Glauber dynamics of the hard-core gas on the square lattice with diagonals

Every site of the square lattice with diagonals (each site has 4 axial bonds and 4 diagonal bonds) has a particle (●) or none (○). A configuration's weight has a factor 0 per bond with both ends occupied and 1/4 per particle. At rate 1 each site is redrawn given the rest. Bound the generator's least nonzero decay rate Δ, for all large periodic systems whose sides are multiples of 6 cells.

All bounds and ranges are rounded outwards (lower limits down, upper ones up). The percentage width comes from the printed bounds.

Dobrushin's bound. A one-site difference between two coupled copies heals at rate 1. It spreads to a neighbour no faster than its influence, the total variation by which it changes that neighbour's law. So Δ ≥ 1 − Σ influence. Throughout, outside neighbours are treated as independent, even if shared or adjacent, which only adds cases. A site's law, as one neighbour (the partner) changes, with one row for each value of its odds:
other neighbours | odds ●:○ without the partner | P(●) if the partner is ●, ○ | influence
axial bond:
axial ●●●, diagonal ●●●● | 0:1 | 0, 0 | 0
axial ○○○, diagonal ○○○○ | 1:4 | 0, 1/5 | 1/5
diagonal bond:
axial ●●●●, diagonal ●●● | 0:1 | 0, 0 | 0
axial ○○○○, diagonal ○○○ | 1:4 | 0, 1/5 | 1/5
Here 1 − (4·1/5 + 4·1/5) is −3/5, so it fails.

Pairs. Minus the generator is a sum H of projectors hₓ = 1 − (conditional average over site x), which commute unless adjacent, so H² ≥ H + Σ{h,h′} over bonds. Also {h,h′} ≥ −c(h + h′), with c the two sites' maximal correlation given the rest. The largest distinct values:
bond | their odds without each other | joint weights | c²
axial | 1:4, 1:4 | [[0,1], [1,4]] | 1²/(1·5·1·5) = 1/25
diagonal | 1:4, 1:4 | [[0,1], [1,4]] | 1²/(1·5·1·5) = 1/25
So the largest c on each bond equals the largest influence, and this gains nothing on Dobrushin.

Clusters. A semidefinite program shares the products in H² among the bonds and the connected sets of k sites, so that each set's Σb{h,h′} + Σah is ≥ 0 for every boundary. Then Δ ≥ 1 − Σa, summed over the sets that contain a site.
k | shapes | boundary cases | Δ ≥ (each a constant) | Δ ≥ (each a depends on the neighbours) | unknowns in the latter | seconds
2 | 2 | 4 | fails (≈ −0.60) | fails (≈ −0.60) | 2 | 0.01
3 | 4 | 26 | 0.0999 | 0.0999 | 20 | 0.02
4 | 15 | 159 | 0.275 | 0.275 | 103 | 0.2
Without the positive products of non-neighbours, k = 4 gives 0.217.

Upper bound. Δ ≤ ⟨H²⟩/⟨H⟩ for any test function. Take Σεₓuₓ, with u = 1, 0 on ●, ○ and ε having phases in multiples of π/3 whose differences have mean cosine 0 on axial bonds and −1 on diagonal bonds (averaging over the pattern's symmetric images gives every such bond that mean). With dₓ = hₓuₓ, the ratio is 1 + 2Σ_bonds Re(ε*ε′)⟨dd′⟩/Σ_sites |ε|²⟨d²⟩. Each average lies between its extremes over all boundary conditions of a surrounding patch:
patch | ⟨d²⟩ | ⟨dd′⟩ axial | ⟨dd′⟩ diagonal | Δ ≤
14 sites (0.06 s) | 0.045 to 0.161 | 0.0058 to 0.0267 | 0.0043 to 0.0267 | 0.894
20 sites (1 s) | 0.045 to 0.118 | 0.0058 to 0.0245 | 0.0043 to 0.0211 | 0.855
Per cell, the last is 1 + (−4·0.0043)/(0.118). So 0.275 ≤ Δ ≤ 0.855, a width of 68% of the upper bound.